An exciton moving across a magnetic field

An electron and a hole with mass ratio m_h/m_e = 1 have pseudomomentum K = 0.25 across a field B = 0.5, which puts their guiding centres K/B = 0.5 apart. In units with reduced mass and Coulomb coupling 1, their relative motion has H = ½p² + 0.03125(x − 0.5)² + 0.03125y² − 1/r. Enclose E, the lowest level with even parity under y → −y and even parity under z → −z, in the 3D continuum.

Bounds, including intermediate ones, are rounded outwards (lower ones down, upper ones up). Gaps and percentages come from the printed numbers.

Expanded, H = H₀ − 1/r with H₀ = ½p² + 0.03125ρ² − 0.03125x + 0.0078125, where ρ² = x² + y². Its normal modes have Ω = 0.25 along x; Ω = 0.25 along y, and motion along z is free. So its spectrum in the sector starts at E₀ = 0.25.

Dropping the harmonic terms leaves the Coulomb level n = 1, so E ≥ −1/2. Giving 0.47p² to the attraction puts its level n = 1 at −0.5/0.94. Then H₀ − 0.47p² starts at 0.25·√0.06 ≥ 0.0612. Together, E ≥ −0.4708. From above, the trial function e^(−λr) with nℓ, abs(m) = 1s, 0 has ⟨H⟩ = 0.5λ² − λ + 0.0078125 + 0.0625/λ², and λ = 1.1 gives E ≤ −0.4355.

To prove E ≥ ε, show that H − ε has no negative eigenvalue. For a share t of the kinetic energy, write H − ε = [t(p² + λ²)/2 − 1/r] + W. The bracket is diagonal in the Sturmians, which are Coulomb functions with the common exponent λ and ⟨1/r⟩ = 1. Its entries are tλn − 1, with n = radial nodes + ℓ + 1, so only the first few are negative. If W ≥ 0, then W ≥ WP(PWP)⁻¹PW for any projector P (Aronszajn), and with P on a few Sturmians that leaves a finite matrix. For one function φ, with w = ⟨s, Wφ⟩ on each Sturmian s, the determinant changes sign, so that one negative eigenvalue is lifted, if ⟨φ, Wφ⟩ + Σw²/(tλn − 1) < 0. Sturmians left out of a table have w = 0.

Take t = 0.777, λ = 1.2 and ε = −0.442. Then H₀ − 0.3885p² starts at 0.25·√0.223 ≥ 0.11805. That is at least ε + tλ²/2 = 0.11744, so W ≥ 0. For the single Sturmian φ with nℓ, abs(m) = 1s, 0,
  Wφ = [0.2676/r − 0.2701875 + 0.03125ρ² − 0.03125x]φ.
The table has each operator's element between s and φ at λ = 1. By scaling, w is their sum with the weights −0.2701875/1.2 ≈ −0.22516, 0.03125/1.2³ ≈ 0.018084 and −0.03125/1.2² ≈ −0.021701, plus 0.2676 for s = φ.
s (nℓ, abs(m)) | overlap | ρ² | x | w | tλn − 1 | w²/(tλn − 1)
1s, 0 | 1 | 2 | 0 | 0.07861 | −0.0676 | −0.09141
2s, 0 | −√2/2 | −3√2 | 0 | 0.08249 | 0.8648 | 0.007868
2p, 1 | 0 | 0 | −√2 | 0.03069 | 0.8648 | 0.001089
3s, 0 | 0 | 2√3 | 0 | 0.06264 | 1.7972 | 0.002183
3p, 1 | 0 | 0 | √2/2 | −0.01534 | 1.7972 | 1.3e-4
3d, 0 | 0 | −√6 | 0 | −0.04430 | 1.7972 | 0.001092
4s, 0 | 0 | −1 | 0 | −0.01808 | 2.7296 | 1.2e-4
4d, 0 | 0 | 1 | 0 | 0.01808 | 2.7296 | 1.2e-4
The last column and ⟨φ, Wφ⟩ = 0.07861 add up to −2.0e-4 < 0. That lifts the bracket's only negative entry, so E ≥ −0.442.

Now P takes all Sturmians with n ≤ N. The upper bound is Rayleigh–Ritz's in the same shells, with its own λ, and both are checked in interval arithmetic.
N | functions | λ | t | lower | upper | gap/binding | seconds, given λ
1 | 1 | 1.2 | 0.777 | −0.4419 | −0.4355 | 0.0093 | 0.04
2 | 3 | 1 | 0.969 | −0.44096 | −0.4386 | 0.0034 | 0.04
3 | 7 | 1.2 | 0.776 | −0.440621 | −0.44031 | 4.5e-4 | 0.04
5 | 22 | 1.2 | 0.77 | −0.4405617 | −0.4405517 | 1.4e-5 | 0.03
7 | 50 | 1.5 | 0.54 | −0.44055734 | −0.44055664 | 1.0e-6 | 0.05
10 | 125 | 1.5 | 0.54 | −0.4405569495 | −0.4405569450 | 6.5e-9 | 0.1
The binding energy obeys 0.6905569450 ≤ E₀ − E ≤ 0.6905569495, and relative gaps use its lower end. The earlier lower bounds fall short of the best upper one by 8.6% (free atom), 4.4% (shared kinetic energy) and 0.21% (one-function projection).

Perturbation theory from −1/2 adds 9/128 at first order, and −0.01400 (ℓ = 0), −0.002197 (ℓ = 1) and −5/1536 (ℓ = 2) at second order. Its total, −0.44914, is below the best lower bound by 1.2% of the binding energy.

Keeping only the lowest angular momenta, at N = 5 and the same λ, with t searched afresh:
max ℓ | its weight in ψ at N = 10 (uncertified) | lower | upper
0 | 0.9965 | −0.44086 | −0.4381
1 | 0.0019 | −0.44068 | −0.4393
2 | 0.0015 | −0.4405641 | −0.440526
3 | 1.3e-5 | −0.4405624 | −0.440539

The best Ritz function's moments (uncertified), with the first trial's in brackets, are ⟨1/r⟩ ≈ 1.08 (1.10), ⟨x²⟩ ≈ 0.758 (0.826), ⟨y²⟩ ≈ 0.748 (0.826), ⟨z²⟩ ≈ 0.878 (0.826) and ⟨x⟩ ≈ 0.0744 (0).

Other levels, bounded the same way:
sector | level | lower | upper | level − E ≥ | ≤
even in y, odd in z | 1 | 0.02788 | 0.02790 | 0.46843 | 0.46846
odd in y, even in z | 1 | 0.15406 | 0.15407 | 0.59461 | 0.59463
odd in y, odd in z | 1 | 0.32998 | 0.33008 | 0.77053 | 0.77064

The sector's lowest level of H + gx is concave in g, and its slope is the mean ⟨x⟩. So the chords between lower bounds at ±g and E ≤ −0.4405569450 enclose that mean.
g | lower at g | lower at −g | mean ≥ | ≤
0.009 | −0.4399845164 | −0.4413251317 | 0.063 | 0.086
0.0009 | −0.4404909370 | −0.4406249188 | 0.0733 | 0.0756
0.00009 | −0.4405502602 | −0.4405636583 | 0.07427 | 0.07460
The exciton's velocity is dE/dK = 0.125·(0.5 − ⟨x⟩), so 0.053175 ≤ dE/dK ≤ 0.053217, against 0.0625 without the field.